Raising a lower bound with T1 and T2 operators, a few at a time: 4 electrons in 5 orbitals of methylborane with its B–H7 bond stretched to 2.40 Å

Methylborane (CH₅B, SMILES CB), with its B–H7 bond stretched from 1.17 to 2.40 Å. Bond lengths in Å: C–B 1.57. We keep 4 electrons in 5 atom-centred combinations of RHF/6-31G orbitals, and freeze the other 12. They are 1 = sp(C→B), 2 = sp(B→C), 3 = sp(B→H7), 4 = s(H7), 5 = p(B).

Let a_p and b_p remove an up and a down electron from orbital p, and E_pq = a_p†a_q + b_p†b_q. Then H = Σ h_pq E_pq + ½ Σ (pq|rs) (E_pq E_rs − δ_qr E_ps) is defined by these rounded integrals, with h_pq = h_qp and (pq|rs) = (qp|rs) = (rs|pq). Any others are set to zero. That can drop small repulsion integrals. With that and the rounding, this H is only a model of the active space. Energies are in millihartree.
h11 = −1415, h22 = −1364, h33 = −1315, h44 = −1098, h55 = −1234, h12 = −453, h13 = 21, h14 = −3, h15 = 5, h23 = −97, h24 = 3, h25 = −4, h34 = −57, h35 = 1
(11|11) = 799, (11|22) = 464, (11|33) = 313, (11|44) = 169, (11|55) = 342, (22|22) = 644, (22|33) = 467, (22|44) = 211, (22|55) = 486, (33|33) = 529, (33|44) = 278, (33|55) = 435, (44|44) = 624, (44|55) = 212, (55|55) = 480
(12|12) = 14, (13|13) = 5, (15|15) = 2, (23|23) = 47, (24|24) = 2, (25|25) = 58, (34|34) = 8, (35|35) = 38
(11|12) = 8, (11|13) = −32, (11|14) = −4, (11|23) = 2, (11|24) = 3, (11|25) = −2, (11|34) = −15, (22|12) = 33, (22|13) = −6, (22|14) = −2, (22|23) = 8, (22|24) = 2, (22|34) = −24, (33|12) = 5, (33|13) = 11, (33|23) = 24, (33|24) = −3, (33|34) = −12, (44|13) = 6, (44|14) = 2, (44|23) = 12, (44|24) = −6, (44|34) = −10, (55|12) = 9, (55|13) = 4, (55|23) = 3, (55|24) = 2, (55|34) = −16
(12|13) = −2, (15|35) = 2, (23|24) = −6, (25|35) = 20

E₀ is the lowest energy of this finite-basis H for 4 electrons with total spin 0. ⟨H⟩ is linear in the moments γ_pq = ⟨E_pq⟩ and Γ(pq|rs) = ⟨E_pq E_rs⟩ − δ_qr γ_ps, the spin-free one- and two-electron reduced density matrices (RDMs). As H is real, we can take the state to be real, with γ_pq = γ_qp and Γ(pq|rs) = Γ(rs|pq) = Γ(qp|sr). Minimizing ⟨H⟩ over all values of the moments that meet a chosen set of necessary conditions is a semidefinite program, and gives a lower bound (the variational 2-RDM method, or bootstrap).

Our operators are the excitations E_pq, the triplet excitations M_pq = √6 b_p†a_q, the singlet pairs S_pq = b_q a_p + b_p a_q, the triplet pairs T_pq = √6 a_q a_p, the hole pairs S† and T†, and c_p = √2 a_p and c†. The square roots only clear fractions. Averaging a state over all directions of its spin leaves γ and Γ unchanged, so we always do so, for trial states too. Then γ and Γ determine the averages of our operators' products, through ⟨a_p†a_q⟩ = γ_pq/2, ⟨a_p†b_r†b_s a_q⟩ = [2Γ(pq|rs) + Γ(ps|rq)]/6 and ⟨a_p†a_r†a_s a_q⟩ = [Γ(pq|rs) − Γ(ps|rq)]/6, and the same with a and b exchanged.

The N-representability conditions that we impose are:
- Sum rules, two for the number of electrons and one for the total spin: Σ γ_pp = 4, Σ_r Γ(pq|rr) = 3γ_pq and Σ_r Γ(pr|rq) = 0.
- The square O†O has ⟨O†O⟩ ≥ 0 for every real combination O of the operators in a chosen basis, so that their moment matrix ⟨A†B⟩ is positive semidefinite. It has a block for each type of operator, and the constant 1 counts as type E. Complete blocks give the P (S, T), Q (S†, T†) and G (E, M) conditions.

For a cubic operator O, the three-body terms cancel in the anticommutator {O†, O} = O†O + OO†, which we take as its square. So ⟨{O†, O}⟩ ≥ 0 is one more condition on the same moments (Erdahl). Cubic operators in the basis get blocks of their own, with entries ⟨{A†, B}⟩. The blocks Ec and Ma hold the products E_pq c_r (spin 1/2) and M_pq a_r (spin 3/2), and if complete they give the T2 condition. Sc and Ta hold S_pq c_r (spin 1/2) and T_pq a_r (spin 3/2), and give T1. Not all are independent, as S_pq c_r + S_qr c_p + S_rp c_q = 0.

This H is small enough to diagonalize, so we do that first. To make a trial state, we take the main kets of the exact lowest state, and optimize and round their amplitudes. This trial state, which we don't normalize, gives an upper bound. In its kets, pq creates the singlet pair a_p†b_q† + a_q†b_p†, and pp creates a_p†b_p†.
ψ = 500|11 34⟩ + 497|12 34⟩ + 355|22 34⟩ + 338|12 44⟩ + 317|11 44⟩ + 266|22 44⟩ + 209|11 33⟩ + 195|12 33⟩ + 134|22 33⟩ − 54|14 22⟩ + 47|11 24⟩ − 37|14 33⟩ + 29|13 44⟩ + 24|14 55⟩ − 18|34 55⟩ − 17|24 33⟩ + 15|23 44⟩ − 14|13 22⟩ + 14|24 55⟩ − 14|44 55⟩ + 13|14 23⟩ − 12|33 44⟩ + 11|11 23⟩ − 11|11 55⟩ − 10|12 55⟩ − 7|22 55⟩ − 7|33 55⟩ + 5|13 55⟩
Its energy is U ≈ −4162.434, and its correlation energy, counted from the determinant of its most occupied natural orbitals, is 57. The orbitals hold 1.13, 0.87, 0.88, 1.12 and 0.00 electrons. By the gap we mean U minus the lower bound, and by a gain or loss a rise or fall of the lower bound. We also use E₀ to judge our progress and decide when to stop.

We start with every linear and quadratic operator in the basis. The bound is then −4163.962.

At each step we look for single operators or small groups that would rule out the current minimizer, and shortlist them, mainly by cheap estimates that use ψ. We try each candidate by solving again, and keep the one that raises the bound most per operator. Those that we show or work through are picked afterwards: the winner, and a sample that favours large gains and violations. Choices are made before rounding, and ties or very near ties are broken arbitrarily. Gains, losses and computed bounds follow from the rounded gaps, so a very small gain or loss shows as zero. Moments, matrix entries, weights and other diagnostics are each rounded from unrounded values, so they can disagree in the last digits, or show as zero when small. Numbers are computed in floating point unless they are called proved. Proved bounds are rounded outwards, and the windows between them come from the printed numbers, as do percentages. By the minimizer we mean the optimal moments, taken near their analytic centre if they aren't unique.

The dual solution is a certificate: it writes ⟨H⟩ as the bound plus nonnegative terms, such as weighted squares. A term's slack is its value in ψ, so the slacks add up to the gap and show where the bound, or ψ, falls short. In a tight certificate, an operator's square can therefore have a large weight only if the operator nearly annihilates ψ. A certificate's split into squares isn't unique, so squares that we quote in different places can come from different splits. If a square averages to −v at the minimizer, forcing it up to zero should raise the bound by about kv²/2, where k is its stiffness. A new operator often gains more than that, since it allows other squares too. One extra solve gives the stiffness of every square: 1/k = gᵀ(∇²Φ)⁻¹g, where g is the gradient of that average with respect to the independent moments, and Φ = −μ Σ log det is the interior-point solver's barrier, summed over the blocks and scalar inequalities, at the central path's point with μ = gap/200.

Step 1. The gap is 1.528. We try 22 candidates, and show 9.
Slack in each block or other part of the certificate, leaving out any that rounds to zero: E 0.71, M 0.24, S 0.30, S† 0.11, T 0.17.
Terms with most slack, taking at most one from each block: the square of E11 + 0.7 E22 − 0.57 E23 − 0.81 + … with weight 82 has 0.42; the square of S55 + 0.41 S23 + 0.34 S33 + 0.31 S22 + … with weight 53 has 0.16.
(a) The minimizer has Γ(55|55) = 0.0053 (0.0025 in ψ). For A = M54a5,
⟨{A†, A}⟩ = 3γ55 − Γ(44|55) − 2Γ(45|54) − 3Γ(55|55) = −0.0027
So O = A has ⟨{O†, O}⟩ = −0.0027, against 0 in ψ.
Adding M54a5 would give the enlarged matrix the lowest eigenvalue −0.0027, whose eigenvector's square has stiffness 29000, which suggests a gain of 0.11. It gains 0.107.
(b) The minimizer has γ55 = 0.0058 (0.0025 in ψ) and Γ(44|44) = 0.3512 (0.3541 in ψ). For A = S44c5 and B = S34c5,
⟨{A†, A}⟩ = 8 − 8γ44 − 4γ55 + 4Γ(44|44) + 4Γ(44|55) = 0.4830
⟨{A†, B}⟩ = −4γ34 + 4Γ(34|44) + 2Γ(34|55) = −1.2143, ⟨{B†, B}⟩ = 4 − 2γ33 − 2γ44 − 2γ55 + 2Γ(33|44) + Γ(33|55) + 2Γ(34|43) + Γ(44|55) = 3.028
So O = A + 0.4B has ⟨{O†, O}⟩ = −0.0040, against 0.0023 in ψ.
Adding S34c5 and S44c5 would give eigenvalue −0.0034 and stiffness 5200, so we expect 0.030. They gain 0.045, though neither helps alone.
(c) The minimizer has Γ(13|31) = −0.468 (−0.487 in ψ; coefficient 5 in ⟨H⟩, counting every term with this moment) and Γ(13|24) = 0.0120 (0.0094 in ψ; coefficient 0 in ⟨H⟩). For A = M33a4 and B = M31a2,
⟨{A†, A}⟩ = 3γ33 − 3Γ(33|33) − Γ(33|44) − 2Γ(34|43) = 0.0017
⟨{A†, B}⟩ = Γ(13|24) − Γ(14|23) = 0.0078, ⟨{B†, B}⟩ = 3γ33 + Γ(11|22) − 2Γ(11|33) − Γ(12|21) − Γ(13|31) − 2Γ(22|33) − Γ(23|32) = 0.019
So O = A − 0.4B has ⟨{O†, O}⟩ = −0.0015, against 0.0014 in ψ.
Adding M31a2 and M33a4 would give eigenvalue −0.0013 and stiffness 18000, so we expect 0.015. They gain 0.028, though neither helps alone.
Gains from other candidates: E14c3, E14c4 and E23c4 → 0.016; M11a4, M21a3 and M33a4 → 0.049; M11a4 and M22a4 → 0.050; M21a3, M22a4 and M33a4 → 0.047; M31a3 and M41a2 → 0.014; M33a4 and M42a4 → 0.017.
We keep M54a5, which takes two electrons from s(H7) and p(B) and puts one into p(B).

Step 2. The gap is 1.421. We try 24 candidates, and show 3.
(a) The minimizer has Γ(23|32) = −0.408 (−0.389 in ψ; coefficient 47 in ⟨H⟩). For A = M33a4, B = M22a4 and C = M42a4,
⟨{A†, A}⟩ = 3γ33 − 3Γ(33|33) − Γ(33|44) − 2Γ(34|43) = 0.0007
⟨{A†, B}⟩ = −Γ(22|33) − 2Γ(23|32) = 0.071, ⟨{B†, B}⟩ = 3γ22 − 3Γ(22|22) − Γ(22|44) − 2Γ(24|42) = 1.61
⟨{A†, C}⟩ = −2Γ(23|34) − Γ(24|33) = −0.083, ⟨{B†, C}⟩ = 3γ24 − 3Γ(22|24) − 3Γ(24|44) = −0.04, ⟨{C†, C}⟩ = 3γ44 − Γ(22|44) − 2Γ(24|42) − 3Γ(44|44) = 2.21
So O = A − 0.04B + 0.04C has ⟨{O†, O}⟩ = −0.0054, against 0.0017 in ψ.
Adding M22a4, M33a4 and M42a4 would give eigenvalue −0.0054 and stiffness 7200, so we expect 0.10. They gain 0.231, though none of them helps alone.
(b) The minimizer has Γ(23|32) = −0.408 (−0.389 in ψ; coefficient 47 in ⟨H⟩). For A = M33a4, B = M41a3 and C = M22a4,
⟨{A†, A}⟩ = 3γ33 − 3Γ(33|33) − Γ(33|44) − 2Γ(34|43) = 0.0007
⟨{A†, B}⟩ = 3Γ(14|34) = −0.044, ⟨{B†, B}⟩ = 3γ44 + Γ(11|33) − 2Γ(11|44) − Γ(13|31) − Γ(14|41) − 2Γ(33|44) − Γ(34|43) = 0.71
⟨{A†, C}⟩ = −Γ(22|33) − 2Γ(23|32) = 0.071, ⟨{B†, C}⟩ = 0, ⟨{C†, C}⟩ = 3γ22 − 3Γ(22|22) − Γ(22|44) − 2Γ(24|42) = 1.61
So O = A + 0.1B − 0.04C has ⟨{O†, O}⟩ = −0.0041, against 0.0030 in ψ.
Adding M22a4, M33a4 and M41a3 would give eigenvalue −0.0052 and stiffness 7000, so we expect 0.095. They gain 0.197, though none of them helps alone.
Gains from other candidates: M11a4 and M22a4 → 0.032.
We keep M22a4, M33a4 and M42a4. The new certificate has M42a4 in the square of M33a4 − 0.5 M54a5 + 0.04 M42a4 − 0.04 M22a4, with weight 74, and its cross terms with M42a4 supply −5.7 of the coefficient −6 of Γ(24|33) in ⟨H⟩.

Step 3. The gap is 1.190. We try 40 candidates, and show 10.
The minimizer has Γ(23|32) = −0.400 (−0.389 in ψ; coefficient 47 in ⟨H⟩). For A = M33a4, B = M22a4, C = M21a3 and D = M42a4,
⟨{A†, A}⟩ = 3γ33 − 3Γ(33|33) − Γ(33|44) − 2Γ(34|43) = 0.00548
⟨{A†, B}⟩ = −Γ(22|33) − 2Γ(23|32) = 0.0582, ⟨{B†, B}⟩ = 3γ22 − 3Γ(22|22) − Γ(22|44) − 2Γ(24|42) = 1.62
⟨{A†, C}⟩ = Γ(12|34) + 2Γ(14|32) = 0.0237, ⟨{B†, C}⟩ = Γ(12|34) − Γ(14|32) = 1.248, ⟨{C†, C}⟩ = 3γ22 − 2Γ(11|22) + Γ(11|33) − Γ(12|21) − Γ(13|31) − 2Γ(22|33) − Γ(23|32) = 1.31
⟨{A†, D}⟩ = −2Γ(23|34) − Γ(24|33) = −0.088, ⟨{B†, D}⟩ = 3γ24 − 3Γ(22|24) − 3Γ(24|44) = −0.04, ⟨{C†, D}⟩ = 0, ⟨{D†, D}⟩ = 3γ44 − Γ(22|44) − 2Γ(24|42) − 3Γ(44|44) = 2.22
So O = A − 0.08B + 0.06C + 0.04D has ⟨{O†, O}⟩ = −0.0011, against 0.0015 in ψ.
Adding M21a3 would give eigenvalue −0.0011 and stiffness 150000, so we expect 0.091. It gains 0.075.
Other candidates:
add | lowest eigenvector of the enlarged matrix | eigenvalue −v | eigenvector's square in ψ | k | kv²/2 | gain
M21a3, M31a2, M32a4 | 0.8 M33a4 + 0.5 M31a2 − 0.09 M22a4 + 0.07 M21a3 + … | −0.0037 | 0.0015 | 25000 | 0.17 | 0.249
M21a3, M32a4 | M33a4 − 0.08 M22a4 + 0.06 M21a3 − 0.04 M32a4 + … | −0.0024 | 0.0012 | 50000 | 0.14 | 0.154
M21a3, M32a4, M43a4 | 0.9 M33a4 − 0.3 M43a4 − 0.09 M32a4 + 0.08 M54a5 + … | −0.0037 | 0.0014 | 25000 | 0.17 | 0.237
M31a4 | M33a4 − 0.1 M31a4 − 0.06 M54a5 − 0.04 M22a4 + … | −0.0011 | 0.0014 | 56000 | 0.034 | 0.060
M32a4 | M33a4 − 0.04 M54a5 − 0.04 M32a4 − 0.04 M22a4 + … | −0.0012 | 0.0011 | 70000 | 0.050 | 0.069
M41a2 | 0.9 M33a4 + 0.3 M41a2 + 0.04 M42a4 − 0.03 M22a4 + … | −0.00038 | 0.0011 | 140000 | 0.010 | 0.019
M42a3 | M33a4 + 0.05 M42a4 + 0.04 M42a3 − 0.03 M22a4 + … | −0.00083 | 0.0010 | 90000 | 0.031 | 0.044
M51a5 | 0.9 M54a5 − 0.5 M51a5 | −0.00070 | <0.000001 | 5600 | 0.001 | 0.003
S34c5, S44c5 | 0.9 S44c5 + 0.4 S34c5 | −0.0034 | 0.0020 | 2800 | 0.016 | 0.018
We keep M21a3, M31a2 and M32a4. The new certificate has M21a3 in the square of M33a4 − 0.54 M54a5 + 0.45 M31a2 + 0.06 M21a3 + …, with weight 88.

Step 4. The gap is 0.941. We try 35 candidates, and show 7.
Slack by part: E 0.42, M 0.09, S 0.21, S† 0.09, T 0.09, Ma 0.04.
Terms with most slack: the square of E11 − 0.69 E44 − 0.64 E33 + 0.53 E22 + … with weight 85 has 0.20; the square of S55 + 0.14 S33 + 0.14 S23 − 0.13 S11 + … with weight 90 has 0.09; the square of T12 − 0.38 T34 − 0.1 T13 + 0.06 T24 + … with weight 116 has 0.08.
(a) The minimizer has γ55 = 0.006 (0.003 in ψ) and Γ(44|44) = 0.3520 (0.3541 in ψ). For A = S44c5 and B = S34c5,
⟨{A†, A}⟩ = 8 − 8γ44 − 4γ55 + 4Γ(44|44) + 4Γ(44|55) = 0.4825
⟨{A†, B}⟩ = −4γ34 + 4Γ(34|44) + 2Γ(34|55) = −1.217, ⟨{B†, B}⟩ = 4 − 2γ33 − 2γ44 − 2γ55 + 2Γ(33|44) + Γ(33|55) + 2Γ(34|43) + Γ(44|55) = 3.027
So O = A + 0.4B has ⟨{O†, O}⟩ = −0.0068, against 0.0023 in ψ.
Adding S34c5 and S44c5 would give eigenvalue −0.0060 and stiffness 2700, so we expect 0.049. They gain 0.043, though neither helps alone.
(b) The minimizer has Γ(55|55) = 0.0047 (0.0025 in ψ) and Γ(35|54) = 0.0016 (−0.0004 in ψ; coefficient 0 in ⟨H⟩). For A = M54a5, B = M33a4, C = M43a4 and D = M32a4,
⟨{A†, A}⟩ = 3γ55 − Γ(44|55) − 2Γ(45|54) − 3Γ(55|55) = 0
⟨{A†, B}⟩ = Γ(33|55) + 2Γ(35|53) = −0.00001, ⟨{B†, B}⟩ = 3γ33 − 3Γ(33|33) − Γ(33|44) − 2Γ(34|43) = 0.0057
⟨{A†, C}⟩ = Γ(34|55) + 2Γ(35|54) = 0.0020, ⟨{B†, C}⟩ = 3γ34 − 3Γ(33|34) − 3Γ(34|44) = 0.0038, ⟨{C†, C}⟩ = 3γ44 − Γ(33|44) − 2Γ(34|43) − 3Γ(44|44) = 0.0258
⟨{A†, D}⟩ = Γ(23|55) + 2Γ(25|53) = −0.0012, ⟨{B†, D}⟩ = −3Γ(23|33) + Γ(23|44) − Γ(24|43) = 0.0253, ⟨{C†, D}⟩ = −3Γ(23|43) = −0.102, ⟨{D†, D}⟩ = 3γ33 − 2Γ(22|33) + Γ(22|44) − Γ(23|32) − Γ(24|42) − 2Γ(33|44) − Γ(34|43) = 0.73
So O = A + 0.7B − 0.6C − 0.1D has ⟨{O†, O}⟩ = −0.0018, against 0.0018 in ψ.
Adding M43a4 would give eigenvalue −0.0022 and stiffness 16000, so we expect 0.039. It gains 0.075.
Gains from other candidates: M11a2 → 0.071; M21a4 → 0.019; M41a2 → 0.048; M41a4 → 0.023; S33c5, S34c5 and S44c5 → 0.049.
We keep M43a4, which takes two electrons from sp(B→H7) and s(H7) and puts one into s(H7). The new certificate has M43a4 in the square of M33a4 + 0.39 M31a2 − 0.21 M43a4 − 0.17 M54a5 + …, with weight 92, and its cross terms with M43a4 supply all of the coefficient −114 of γ34 in ⟨H⟩.

Step 5. The gap is 0.866. We try 36 candidates, and show 10.
(a) The minimizer has Γ(11|13) = 0.005 (0.001 in ψ; coefficient −64 in ⟨H⟩) and Γ(13|31) = −0.478 (−0.487 in ψ; coefficient 5 in ⟨H⟩). For A = M11a2, B = M31a2, C = M21a3 and D = M42a4,
⟨{A†, A}⟩ = 3γ11 − 3Γ(11|11) − Γ(11|22) − 2Γ(12|21) = 0.0197
⟨{A†, B}⟩ = 3γ13 − 3Γ(11|13) − Γ(12|23) − 2Γ(13|22) = −0.0012, ⟨{B†, B}⟩ = 3γ33 + Γ(11|22) − 2Γ(11|33) − Γ(12|21) − Γ(13|31) − 2Γ(22|33) − Γ(23|32) = 0.0197
⟨{A†, C}⟩ = −3Γ(12|32) = −0.146, ⟨{B†, C}⟩ = −3Γ(23|23) = −0.002, ⟨{C†, C}⟩ = 3γ22 − 2Γ(11|22) + Γ(11|33) − Γ(12|21) − Γ(13|31) − 2Γ(22|33) − Γ(23|32) = 1.31
⟨{A†, D}⟩ = Γ(11|44) + 2Γ(14|41) = −0.036, ⟨{B†, D}⟩ = Γ(13|44) + 2Γ(14|43) = −0.191, ⟨{C†, D}⟩ = 0, ⟨{D†, D}⟩ = 3γ44 − Γ(22|44) − 2Γ(24|42) − 3Γ(44|44) = 2.23
So O = A + B + 0.1C + 0.1D has ⟨{O†, O}⟩ = −0.0026, against 0.0036 in ψ.
Adding M11a2 would give eigenvalue −0.0031 and stiffness 9800, so we expect 0.047. It gains 0.051.
(b) The minimizer has γ55 = 0.0054 (0.0025 in ψ) and Γ(44|44) = 0.3525 (0.3541 in ψ). For A = S44c5 and B = S34c5,
⟨{A†, A}⟩ = 8 − 8γ44 − 4γ55 + 4Γ(44|44) + 4Γ(44|55) = 0.4826
⟨{A†, B}⟩ = −4γ34 + 4Γ(34|44) + 2Γ(34|55) = −1.2151, ⟨{B†, B}⟩ = 4 − 2γ33 − 2γ44 − 2γ55 + 2Γ(33|44) + Γ(33|55) + 2Γ(34|43) + Γ(44|55) = 3.028
So O = A + 0.4B has ⟨{O†, O}⟩ = −0.0050, against 0.0023 in ψ.
Adding S34c5 and S44c5 would give eigenvalue −0.0044 and stiffness 3000, so we expect 0.029. They gain 0.033, though neither helps alone.
Gains from other candidates: M11a2 and M41a2 → 0.114; M12a3 → 0.017; M12a4 → 0.013; M21a2 → 0.010; M22a3 → 0.017; M31a4 → 0.024; M42a3 → 0.022; M51a5 → 0.010.
We keep M11a2 and M41a2. To see why M11a2 and M21a3 go together, note that M11a2|14 22⟩ = M21a3|11 34⟩. These kets have amplitudes −54 and 500 in ψ, so they cancel in M11a2 + 0.11 M21a3. Its square averages to 0.0029 in ψ, against 0.017 for M11a2 alone. The new certificate has M11a2 in the square of M31a2 + 0.71 M54a5 + 0.62 M11a2 + 0.14 M21a3 + …, with weight 31.

Step 6. The gap is 0.752. We try 39 candidates, and show 10.
add | eigenvector | −v | in ψ | k | kv²/2 | gain
M12a3 | 0.8 M41a2 − 0.5 M33a4 + 0.2 M43a4 − 0.09 M12a3 + … | −0.00067 | 0.0012 | 49000 | 0.011 | 0.029
M12a4 | 0.8 M31a2 + 0.4 M11a2 + 0.3 M33a4 − 0.014 M12a4 + … | −0.00023 | 0.00045 | 170000 | 0.004 | 0.013
M12a4, M13a4, M23a4 | 0.7 M23a4 + 0.7 M13a4 + 0.2 M43a4 + 0.1 M54a5 + … | −0.0054 | 0.00088 | 5400 | 0.079 | 0.147
M12a4, M23a4 | 0.8 M23a4 − 0.4 M33a4 − 0.3 M31a2 + 0.3 M43a4 + … | −0.0027 | 0.00065 | 12000 | 0.044 | 0.081
M31a3 | 0.6 M41a2 + 0.6 M33a4 − 0.3 M54a5 + 0.1 M31a3 + … | −0.00024 | 0.0011 | 33000 | 0.001 | 0.003
M31a4 | 0.8 M31a2 − 0.5 M41a2 − 0.3 M31a4 − 0.1 M42a4 + … | −0.0016 | 0.0013 | 11000 | 0.014 | 0.020
M32a3 | 0.7 M41a2 − 0.3 M32a3 + 0.3 M11a2 − 0.3 M54a5 + … | −0.00021 | 0.0011 | 46000 | 0.001 | 0.003
M41a3 | 0.6 M41a3 + 0.4 M41a2 − 0.4 M42a4 − 0.3 M11a2 + … | −0.0031 | 0.0058 | 2700 | 0.013 | 0.018
S11c5, S12c5 | 0.8 S11c5 + 0.6 S12c5 | −0.0042 | 0.0027 | 3700 | 0.033 | 0.036
S11c5, S12c5, S22c5 | 0.7 S12c5 + 0.7 S11c5 + 0.2 S22c5 | −0.0060 | 0.0016 | 2800 | 0.050 | 0.058
We keep M12a4, M13a4 and M23a4. Note that (M23a4)†|14 22⟩ = (M12a4)†|11 34⟩. These kets have amplitudes −54 and 500 in ψ, so they cancel in the adjoint of M23a4 + 0.11 M12a4. Its square averages to 0.0010 in ψ, against 0.015 for M23a4 alone.

Step 7. The gap is 0.605. We try 42 candidates, and show 11.
Slack by part: E 0.24, M 0.05, S 0.10, S† 0.05, T 0.08, Ma 0.09.
(a) The minimizer has Γ(22|24) = 0.0177 (0.0156 in ψ; coefficient 4 in ⟨H⟩) and γ24 = 0.0129 (0.0140 in ψ; coefficient 6 in ⟨H⟩). For A = M41a2, B = M21a2, C = M43a4 and D = M12a4,
⟨{A†, A}⟩ = 3γ44 + Γ(11|22) − 2Γ(11|44) − Γ(12|21) − Γ(14|41) − 2Γ(22|44) − Γ(24|42) = 0.0035
⟨{A†, B}⟩ = 3γ24 − 2Γ(11|24) − Γ(12|41) − 3Γ(22|24) = −0.00321, ⟨{B†, B}⟩ = 3γ22 − Γ(11|22) − 2Γ(12|21) − 3Γ(22|22) = 0.0074
⟨{A†, C}⟩ = Γ(13|24) − Γ(14|23) = 0.0079, ⟨{B†, C}⟩ = 0, ⟨{C†, C}⟩ = 3γ44 − Γ(33|44) − 2Γ(34|43) − 3Γ(44|44) = 0.024
⟨{A†, D}⟩ = 3Γ(14|14) = −0.006, ⟨{B†, D}⟩ = 3Γ(12|14) = −0.068, ⟨{C†, D}⟩ = −Γ(12|34) − 2Γ(14|32) = −0.018, ⟨{D†, D}⟩ = 3γ11 − 2Γ(11|22) − 2Γ(11|44) − Γ(12|21) − Γ(14|41) + Γ(22|44) − Γ(24|42) = 1.30
So O = A + 0.7B − 0.3C + 0.03D has ⟨{O†, O}⟩ = −0.0017, against 0.0029 in ψ.
Adding M21a2 would give eigenvalue −0.0022 and stiffness 17000, so we expect 0.041. It gains 0.070.
(b) The minimizer has Γ(55|55) = 0.0035 (0.0025 in ψ) and Γ(45|54) = 0.0000 (−0.0011 in ψ; coefficient 0 in ⟨H⟩). For A = M54a5 and B = M43a5,
⟨{A†, A}⟩ = 3γ55 − Γ(44|55) − 2Γ(45|54) − 3Γ(55|55) = 0.000071
⟨{A†, B}⟩ = −3Γ(34|54) = 0.0109, ⟨{B†, B}⟩ = 3γ44 − 2Γ(33|44) + Γ(33|55) − Γ(34|43) − Γ(35|53) − 2Γ(44|55) − Γ(45|54) = 1.07
So O = A − 0.01B has ⟨{O†, O}⟩ = −0.000040, against 0.00011 in ψ.
Adding M43a5 would give eigenvalue −0.00018 and stiffness 67000, so we expect 0.001. It gains 0.003.
Gains from other candidates: M11a3 → 0.024; M12a3, M21a4 and M31a4 → 0.174; M13a5 → 0.005; M21a4 → 0.062; M21a4 and M31a4 → 0.112; M34a5 → 0.004; M41a3 → 0.048; M53a5 → 0.007; S34c5 and S44c5 → 0.004.
We keep M21a2, which takes two electrons from sp(C→B) and sp(B→C) and puts one into sp(B→C).

Step 8. The gap is 0.535. We try 40 candidates, and show 10.
Terms with most slack: the square of E44 − 0.46 E43 − 0.36 E33 − 0.37 + … with weight 124 has 0.12; the square of M31a2 + 0.57 M33a4 − 0.55 M23a4 + 0.4 M11a2 + … with weight 55 has 0.07; the square of T12 − 0.5 T34 + 0.11 T24 − 0.11 T13 + … with weight 84 has 0.05.
(a) The minimizer has Γ(22|24) = 0.0173 (0.0156 in ψ; coefficient 4 in ⟨H⟩) and γ24 = 0.0133 (0.0140 in ψ; coefficient 6 in ⟨H⟩). For A = M21a2, B = M41a2, C = M21a3 and D = M12a3,
⟨{A†, A}⟩ = 3γ22 − Γ(11|22) − 2Γ(12|21) − 3Γ(22|22) = 0.00804
⟨{A†, B}⟩ = 3γ24 − 2Γ(11|24) − Γ(12|41) − 3Γ(22|24) = −0.00156, ⟨{B†, B}⟩ = 3γ44 + Γ(11|22) − 2Γ(11|44) − Γ(12|21) − Γ(14|41) − 2Γ(22|44) − Γ(24|42) = 0.0036
⟨{A†, C}⟩ = Γ(11|23) − Γ(12|31) − 3Γ(22|23) = 0.0446, ⟨{B†, C}⟩ = −3Γ(23|24) = −0.0098, ⟨{C†, C}⟩ = 3γ22 − 2Γ(11|22) + Γ(11|33) − Γ(12|21) − Γ(13|31) − 2Γ(22|33) − Γ(23|32) = 1.314
⟨{A†, D}⟩ = 3Γ(12|13) = −0.0133, ⟨{B†, D}⟩ = 3Γ(13|14) = 0.0159, ⟨{C†, D}⟩ = −3Γ(12|12) = −1.2349, ⟨{D†, D}⟩ = 3γ11 − 2Γ(11|22) − 2Γ(11|33) − Γ(12|21) − Γ(13|31) + Γ(22|33) − Γ(23|32) = 1.307
So O = A + 0.7B − 0.24C − 0.22D has ⟨{O†, O}⟩ = −0.0010, against 0.0037 in ψ.
Adding M12a3 would give eigenvalue −0.0032 and stiffness 7900, so we expect 0.040. It gains 0.077.
(b) The minimizer has Γ(44|44) = 0.3523 (0.3541 in ψ) and γ55 = 0.0041 (0.0025 in ψ). For A = S44c5 and B = S34c5,
⟨{A†, A}⟩ = 8 − 8γ44 − 4γ55 + 4Γ(44|44) + 4Γ(44|55) = 0.4859
⟨{A†, B}⟩ = −4γ34 + 4Γ(34|44) + 2Γ(34|55) = −1.2152, ⟨{B†, B}⟩ = 4 − 2γ33 − 2γ44 − 2γ55 + 2Γ(33|44) + Γ(33|55) + 2Γ(34|43) + Γ(44|55) = 3.028
So O = A + 0.4B has ⟨{O†, O}⟩ = −0.0018, against 0.0023 in ψ.
Adding S34c5 and S44c5 would give eigenvalue −0.0015 and stiffness 7800, so we expect 0.009. They gain 0.009, though neither helps alone.
Gains from other candidates: M11a3 → 0.063; M12a3, M21a4 and M31a4 → 0.173; M13a5 → 0.005; M21a4 → 0.056; M22a3 → 0.060; M31a4 → 0.026; M44a5 → 0.003; M51a5 → 0.015.
We keep M12a3, which takes two electrons from sp(B→C) and sp(B→H7) and puts one into sp(C→B). The new certificate has M12a3 in the square of M54a5 + 0.78 M21a2 + 0.53 M41a2 − 0.21 M11a2 − 0.17 M12a3 + …, with weight 49, and its cross terms with M12a3 supply −3.3 of the coefficient −12 of Γ(13|22) in ⟨H⟩.

Step 9. The gap is 0.458. We try 39 candidates, and show 8.
add | eigenvector | −v | in ψ | k | kv²/2 | gain
M21a4 | 0.5 M12a4 + 0.5 M21a4 − 0.5 M54a5 − 0.3 M33a4 + … | −0.0025 | 0.00026 | 7000 | 0.022 | 0.035
M21a4, M31a4, M42a3 | 0.5 M21a4 + 0.5 M12a4 + 0.3 M42a3 − 0.3 M54a5 + … | −0.0044 | 0.00060 | 5400 | 0.052 | 0.150
M31a3 | 0.5 M32a4 − 0.5 M41a2 + 0.4 M21a2 − 0.3 M31a3 + … | −0.0021 | 0.0015 | 5700 | 0.013 | 0.034
M33a5 | 0.6 M54a5 + 0.5 M23a4 + 0.5 M33a4 − 0.009 M33a5 + … | −0.00015 | 0.00030 | 69000 | 0.001 | 0.002
M34a5 | 0.6 M54a5 + 0.5 M23a4 + 0.5 M33a4 + 0.03 M34a5 + … | −0.00021 | 0.00037 | 50000 | 0.001 | 0.003
M41a3 | 0.5 M41a2 + 0.5 M41a3 + 0.4 M31a2 − 0.3 M33a4 + … | −0.0029 | 0.0032 | 3300 | 0.014 | 0.039
M41a4 | 0.5 M21a2 − 0.5 M41a2 + 0.4 M32a4 + 0.2 M41a4 + … | −0.0018 | 0.0010 | 9300 | 0.015 | 0.035
S33c5, S34c5, S44c5 | 0.9 S44c5 + 0.4 S34c5 + 0.07 S33c5 | −0.00079 | 0.0018 | 6800 | 0.002 | 0.002
We keep M21a4, M31a4 and M42a3. Note that M12a4|22 34⟩ = −M21a4|11 34⟩. These kets have amplitudes 355 and 500 in ψ, so they cancel in M12a4 + 0.71 M21a4. Its square averages to 0.20 in ψ, against 1.3 for M12a4 alone. The new certificate has M21a4 in the square of M21a4 + 0.94 M12a4 + 0.36 M42a3 + 0.35 M21a3 + …, with weight 37.

Step 10. The gap is 0.308. We try 36 candidates, and show 6.
Terms with most slack: the square of E44 − 0.41 E43 + 0.24 E34 − 0.7 + … with weight 114 has 0.06; the square of S12† + 0.73 S11† + 0.46 S22† + 0.24 S23† + … with weight 82 has 0.037.
add | eigenvector | −v | in ψ | k | kv²/2 | gain
M14a5 | 0.8 M13a4 + 0.5 M23a4 + 0.3 M54a5 + 0.03 M14a5 + … | −0.0013 | 0.0022 | 3700 | 0.003 | 0.013
M22a3 | 0.5 M21a2 + 0.4 M12a3 + 0.4 M21a3 − 0.2 M22a3 + … | −0.0011 | 0.00020 | 37000 | 0.022 | 0.047
M31a5 | 0.4 M21a4 + 0.4 M32a4 + 0.4 M42a3 + 0.016 M31a5 + … | −0.00024 | 0.00046 | 34000 | 0.001 | 0.005
M41a3 | 0.5 M41a3 − 0.5 M21a2 + 0.4 M31a4 − 0.3 M13a4 + … | −0.0015 | 0.00060 | 19000 | 0.021 | 0.031
M41a4 | 0.6 M32a4 − 0.5 M33a4 + 0.3 M42a3 + 0.1 M41a4 + … | −0.00038 | 0.00034 | 46000 | 0.003 | 0.010
M41a5 | 0.4 M42a3 + 0.4 M32a4 + 0.4 M21a4 + 0.014 M41a5 + … | −0.00024 | 0.00051 | 41000 | 0.001 | 0.005
We keep M22a3, which takes two electrons from sp(B→C) and sp(B→H7) and puts one into sp(B→C).

Step 11. The gap is 0.261. We try 33 candidates, and show 9.
add | eigenvector | −v | in ψ | k | kv²/2 | gain
M13a5 | 0.8 M13a4 + 0.4 M23a4 + 0.2 M54a5 − 0.02 M13a5 + … | −0.00068 | 0.0013 | 13000 | 0.003 | 0.008
M14a5 | 0.8 M13a4 + 0.5 M23a4 + 0.2 M54a5 + 0.03 M14a5 + … | −0.0012 | 0.0019 | 4900 | 0.004 | 0.012
M24a5 | 0.8 M13a4 + 0.5 M23a4 + 0.2 M54a5 + 0.03 M24a5 + … | −0.0011 | 0.0019 | 5100 | 0.003 | 0.010
M31a5 | 0.5 M32a4 − 0.4 M23a4 + 0.4 M42a3 + 0.013 M31a5 + … | −0.00015 | 0.00049 | 130000 | 0.001 | 0.005
M32a3 | 0.4 M21a4 − 0.4 M41a2 − 0.4 M32a3 + 0.3 M12a4 + … | −0.00059 | 0.00047 | 45000 | 0.008 | 0.028
M41a3 | 0.5 M41a3 − 0.5 M21a2 + 0.4 M31a4 − 0.3 M23a4 + … | −0.0011 | 0.00057 | 26000 | 0.016 | 0.033
M41a4 | 0.5 M32a4 + 0.4 M21a2 − 0.3 M33a4 + 0.2 M41a4 + … | −0.00075 | 0.00017 | 34000 | 0.010 | 0.022
M42a5 | 0.5 M42a3 + 0.5 M32a4 − 0.4 M11a2 − 0.011 M42a5 + … | −0.00020 | 0.00083 | 98000 | 0.002 | 0.006
M52a5 | 0.4 M52a5 + 0.4 M21a4 + 0.4 M12a4 − 0.3 M41a2 + … | −0.00059 | 0.00036 | 37000 | 0.006 | 0.028
We keep M41a3, which takes two electrons from sp(C→B) and sp(B→H7) and puts one into s(H7). Note that M41a3|11 33⟩ = −M31a4|11 44⟩. These kets have amplitudes 209 and 317 in ψ, so they cancel in M41a3 + 0.66 M31a4. Its square averages to 0.21 in ψ, against 0.71 for M41a3 alone. The new certificate has M41a3 in the square of M54a5 + 0.56 M21a2 + 0.55 M23a4 − 0.48 M41a3 + …, with weight 29.

Step 12. The gap is 0.228. We try 35 candidates, and show 6.
add | eigenvector | −v | in ψ | k | kv²/2 | gain
M14a5 | 0.8 M13a4 + 0.5 M23a4 + 0.2 M33a4 + 0.03 M14a5 + … | −0.0014 | 0.0018 | 4200 | 0.004 | 0.011
M21a5, M22a5 | 0.7 M13a4 − 0.4 M21a2 − 0.3 M41a3 + 0.2 M21a5 + … | −0.00037 | 0.0012 | 25000 | 0.002 | 0.010
M24a5 | 0.7 M13a4 + 0.6 M23a4 + 0.2 M33a4 + 0.04 M24a5 + … | −0.0012 | 0.0017 | 4600 | 0.003 | 0.010
M31a3 | 0.5 M41a3 + 0.5 M32a4 + 0.3 M31a4 − 0.3 M31a3 + … | −0.0011 | 0.00017 | 27000 | 0.016 | 0.025
M41a4 | 0.5 M21a2 + 0.4 M32a4 + 0.3 M41a3 + 0.2 M41a4 + … | −0.00072 | 0.00012 | 42000 | 0.011 | 0.021
M52a4 | 0.5 M21a2 − 0.4 M42a3 − 0.3 M33a4 + 0.017 M52a4 + … | −0.00035 | 0.00055 | 62000 | 0.004 | 0.008
We keep M31a3, which takes two electrons from sp(C→B) and sp(B→H7) and puts one into sp(B→H7). Note that M32a4|12 44⟩ = M31a3|11 34⟩. These kets have amplitudes 338 and 500 in ψ, so they cancel in M32a4 − 0.68 M31a3. Its square averages to 0.063 in ψ, against 0.72 for M32a4 alone.

Step 13. The gap is 0.203. We try 33 candidates, and show 8.
add | eigenvector | −v | in ψ | k | kv²/2 | gain
M32a3 | 0.5 M32a4 + 0.4 M42a3 − 0.3 M32a3 + 0.3 M33a4 + … | −0.00024 | 0.00013 | 160000 | 0.005 | 0.012
M14a5 | 0.8 M13a4 + 0.6 M23a4 + 0.2 M33a4 + 0.03 M14a5 + … | −0.0014 | 0.0020 | 4100 | 0.004 | 0.012
M24a5 | 0.8 M13a4 + 0.6 M23a4 + 0.2 M33a4 + 0.04 M24a5 + … | −0.0013 | 0.0019 | 4500 | 0.004 | 0.011
M41a4 | 0.7 M21a2 + 0.3 M31a3 − 0.3 M41a3 + 0.2 M41a4 + … | −0.00020 | 0.000039 | 300000 | 0.006 | 0.011
M51a2 | 0.4 M41a3 + 0.4 M32a4 + 0.4 M31a4 − 0.1 M51a2 + … | −0.00032 | 0.00043 | 31000 | 0.002 | 0.005
M51a5 | 0.7 M21a2 − 0.4 M51a5 − 0.3 M41a3 − 0.3 M31a4 + … | −0.00036 | 0.000055 | 64000 | 0.004 | 0.011
M52a3 | 0.4 M32a4 + 0.4 M42a3 − 0.4 M21a2 − 0.018 M52a3 + … | −0.00031 | 0.00044 | 83000 | 0.004 | 0.011
M52a4 | 0.5 M32a4 + 0.4 M31a4 + 0.4 M41a3 − 0.021 M52a4 + … | −0.00061 | 0.00073 | 26000 | 0.005 | 0.012
We keep M32a3, which takes two electrons from sp(B→C) and sp(B→H7) and puts one into sp(B→H7).

In tables, O combines the new operators, and perhaps some already in the basis, so that its square has a negative average at the minimizer.

Steps 14 to 17, showing only what we keep:
step | gap | add | O | ⟨{O†, O}⟩ | in ψ | gain
14 | 0.191 | M14a5 | M13a4 − 0.12 M41a3 − 0.08 M32a3 + 0.06 M22a4 + 0.03 M14a5 − 0.03 M21a4 | −0.00056 | 0.0023 | 0.011
15 | 0.180 | M21a5, M51a5 | (no short one found with round coefficients and a sizeable violation) | – | – | 0.010
16 | 0.170 | M11a3 | (no short one found with round coefficients and a sizeable violation) | – | – | 0.005
17 | 0.165 | M12a5, M22a5 | (no short one found with round coefficients and a sizeable violation) | – | – | 0.008

Step 18. The gap is 0.157. We try 36 candidates, and show 4.
Terms with most slack: the square of S12† + 0.72 S11† + 0.47 S22† + 0.2 S23† + … with weight 87 has 0.030; the square of M41a2 − 0.93 M54a5 − 0.78 M13a4 + 0.66 M11a2 + … with weight 22 has 0.025; the square of S33 − 0.81 S12 − 0.78 S34 + 0.62 S22 + … with weight 57 has 0.018.
Gains from some candidates: M34a5, M44a5, M52a4 and M53a4 → 0.005; M43a5, M51a3 and M53a4 → 0.001; M43a5, M52a4 and M53a4 → 0.002; M51a2 → 0.001.
A larger group can help where its members can't. So when progress is slow, we may also add many of a block's operators at once, and repeatedly drop those that the certificate needs least. Of the groups along the way that are small enough for one step (never over 14) and keep over 15% of the gain that the pruning starts with, we take the one that gains most per operator. Blocks that are hardly violated or lack fewer than four operators are left out. A dash means that the operators added gain too little to be worth pruning, or that pruning left no such group. In block Ec the pruning starts from only 64 of the missing operators.
block | lowest eigenvalue if complete | missing operators | gain from all | group left by pruning | its gain | per operator
Ec | −0.0027 | 125 | 0.122 | – | – | –
Ma | −0.0026 | 22 | 0.023 | M13a5, M23a5, M24a5, M31a5, M34a5, M51a2, M52a3, M52a4, M53a4 | 0.016 | 0.0018
Sc | −0.0031 | 50 | 0.072 | S11c2, S13c2, S22c1, S22c3, S33c4, S34c1, S44c3, S55c1, S55c4 | 0.032 | 0.0036
We keep S11c2, S13c2, S22c1, S22c3, S33c4, S34c1, S44c3, S55c1 and S55c4.

Steps 19 and 20, showing only what we keep:
step | gap | add | O | ⟨{O†, O}⟩ | in ψ | gain
19 | 0.125 | S12c3 | (no short one found with round coefficients and a sizeable violation) | – | – | 0.004
20 | 0.121 | S11c3, S11c4, S14c2, S22c4 | (no short one found with round coefficients and a sizeable violation) | – | – | 0.009

At step 17 we also tried adding many operators at once and pruning them, but got no better small group. With 42 operators added, the bound is −4162.546 and the gap is 0.112. We stop here, because little is left to gain in this way.

To judge what completing one block would gain, we can add up kv²/2 over the negative eigenvectors that it would have at the last minimizer:
block | lowest eigenvalue | Σ kv²/2 | gain
Ec | −0.0015 | 0.040 | 0.078
Ma | −0.0016 | 0.008 | 0.011
Sc | −0.0017 | 0.008 | 0.027
Ta | 0 | 0 | 0.000
Completing every cubic block would leave a gap of 0.032.

The sum-of-squares certificate for the conditions that we chose, rounded to rational numbers and verified in exact arithmetic, proves E₀ ≥ −4162.547. These are some of its main squares:
weight | operator | slack
74 | M33a4 + 0.22 M11a2 + 0.21 M41a2 − 0.2 M23a4 + … | 0.005
45 | M21a4 + 0.96 M12a4 + 0.44 M21a3 + 0.4 M12a3 + … | 0.005
45 | M21a2 − 0.43 M11a2 + 0.27 M54a5 − 0.26 M31a4 + … | 0.004
38 | S11c2 − 0.74 S44c3 − 0.63 S22c1 + 0.43 S13c2 + … | 0.013
29 | M31a2 + 0.69 M11a2 + 0.32 M32a4 + 0.31 M42a3 + … | 0.002
6.6 | M41a3 + 0.88 M31a4 − 0.77 M22a3 + 0.71 M21a3 + … | 0.002

With the trial state, we have proved −4162.547 ≤ E₀ ≤ −4162.434, a window of 0.113, or 0.20% of ψ's correlation energy. Our earlier diagonalization gave E₀ ≈ −4162.466, so the lower bound is off by 0.081 and the upper by 0.032.